Ground-state phase diagram of the Ising model on the stretched triangular lattice

The infinite stretched triangular lattice consists of the integer points (x, y) with x + y even, with metric R² = x² + 5y². Each site has a spin σ = ±1, and H = Σ J σᵢσⱼ − Σ h σᵢ, counting each pair once, with couplings labelled by symmetry class.

class | R² | example | pairs per site
1 | 4 | (0,0) to (2,0) | 1
2 | 6 | (0,0) to (1,1) | 2
3 | 14 | (0,0) to (3,1) | 2

Bound the ground-state energy per site, E₀, for all real J₁, J₂, J₃ and h.

With spatial averages M = ⟨σ⟩ and C = ⟨σᵢσⱼ⟩, the energy per site is E = −hM + J₁C₁ + 2J₂C₂ + 2J₃C₃. An inequality that holds in every state of a small cluster can be averaged over all the cluster's symmetry images. That makes it a linear constraint on these moments in any configuration, periodic or not. Below, a, b, c, … are the values on a cluster's sites, in order, and brackets give the classes of their pairs. A star marks the image under reversal of all spins.

On the pair a (0,0), b (3,1) [in class 3], L₁ = ⟨(1−a)(1−b)⟩ = 1 − 2M + C₃ ≥ 0.
On (0,0), (1,1) [in class 2], L₂ = ⟨(1−a)(1−b)⟩ = 1 − 2M + C₂ ≥ 0.
On (0,0), (2,0) [in class 1], L₃ = ⟨(1−a)(1−b)⟩ = 1 − 2M + C₁ ≥ 0.
On the triangle a (−2,0), b (0,0), c (1,1) [ab in class 1; bc in 2; ac in 3], ⟨(a−b+c)²⟩ = 3 − 2C₁ − 2C₂ + 2C₃ ≥ 1, as the sum is odd, so L₄ = 1 − C₁ − C₂ + C₃ ≥ 0.
On the sites of L₄, (b+c−a)² ≥ 1 gives L₅ = 1 − C₁ + C₂ − C₃ ≥ 0.
On (0,0), (2,0), (1,1) [ab in 1; ac, bc in 2], (a+b−c)² ≥ 1 gives L₆ = 1 + C₁ − 2C₂ ≥ 0.
On the sites of L₄, (a+b−c)² ≥ 1 gives L₇ = 1 + C₁ − C₂ − C₃ ≥ 0.
On the sites of L₄, (a+b+c)² ≥ 1 gives L₈ = 1 + C₁ + C₂ + C₃ ≥ 0.
On the sites of L₆, (a+b+c)² ≥ 1 gives L₉ = 1 + C₁ + 2C₂ ≥ 0.
On the parallelogram a (0,0), b (2,0), c (−1,1), d (1,1) [ab, cd in 1; ac, ad, bd in 2; bc in 3], ⟨(a+b+c+d−1)²⟩ = 5 − 8M + 4C₁ + 6C₂ + 2C₃ ≥ 1, so L₁₀ = 2 − 4M + 2C₁ + 3C₂ + C₃ ≥ 0.

These and their starred images enclose a polytope with 11 vertices, listed here up to reversal. As E is linear, its least value at a vertex bounds E₀ from below.

vertex | k with Lₖ = 0 | M | C₁ | C₂ | C₃ | E
I | 1, 2, 3, 4, 5, 6, 7 | 1 | 1 | 1 | 1 | J₁ + 2J₂ + 2J₃ − h
II | 1, 1*, 2, 2*, 4, 5, 8, 9, 10, 10* | 0 | 1 | −1 | −1 | J₁ − 2J₂ − 2J₃
III | 3, 3*, 6, 7, 8, 9, 10, 10* | 0 | −1 | 0 | 0 | −J₁
IV | 2, 3, 5, 7, 9, 10 | 1/3 | −1/3 | −1/3 | 1 | (6J₃ − J₁ − 2J₂ − h)/3
V | 1, 2, 3, 10 | 1/2 | 0 | 0 | 0 | −h/2
VI | 1, 3, 6, 8, 10 | 1/5 | −3/5 | 1/5 | −3/5 | (2J₂ − 3J₁ − 6J₃ − h)/5
VII | 1, 1*, 4, 6, 8 | 0 | −1/3 | 1/3 | −1 | (2J₂ − J₁ − 6J₃)/3

Periodic structures realize these:
I: σ = +1 everywhere.
II: σ = −1 only where x ≡ 0 mod 2 (2-site cell).
III: σ = −1 only where x − y ≡ 0 mod 4 (2-site cell).
IV: σ = −1 only where x ≡ 0 mod 3 (3-site cell).
V: σ = −1 only at (0,0), with periods (4,0), (2,2) (4-site cell).
VI: σ = −1 only where x ≡ 0, 1 mod 5 (5-site cell).
VII: σ = −1 only where x ≡ 0, 1, 2 mod 6 (6-site cell).

As all 11 are realized, the bound is always exact. A realized vertex is a ground state wherever no adjacent vertex (in brackets) is lower, for example:
V: 2J₁ + 4J₂ + 4J₃ ≥ h (I), 2J₁ + h ≥ 4J₂ + 4J₃ (II), 12J₃ + h ≥ 2J₁ + 4J₂ (IV), 4J₂ + 3h ≥ 6J₁ + 12J₃ (VI).
VI: 2J₁ + 2J₂ + 4J₃ ≥ h (I), 8J₁ + h ≥ 12J₂ + 4J₃ (II), 6J₃ + h ≥ 2J₁ + 2J₂ (III), 6J₁ + 12J₃ ≥ 4J₂ + 3h (V), 4J₁ + 4J₂ + 3h ≥ 12J₃ (VII).
VII: 4J₁ + 4J₂ + 12J₃ ≥ 3h (I), 4J₁ + 4J₂ + 12J₃ + 3h ≥ 0 (I*), J₁ ≥ 2J₂ (II), 12J₃ ≥ 4J₁ + 4J₂ + 3h (VI), 12J₃ + 3h ≥ 4J₁ + 4J₂ (VI*).

The last table starts from the box in which each moment has its own range, and admits the Lₖ by cluster size. It counts the region's vertices and those that a structure realizes. The searches whose results were kept took under 0.01 s, with candidate clusters and inequalities already listed.

inequalities | vertices | realized | relative volume
none | 16 | 2 | 12.3
up to 2 sites | 9 | 3 | 3.07
up to 3 sites | 11 | 9 | 1.05
up to 4 sites | 11 | 11 | 1.00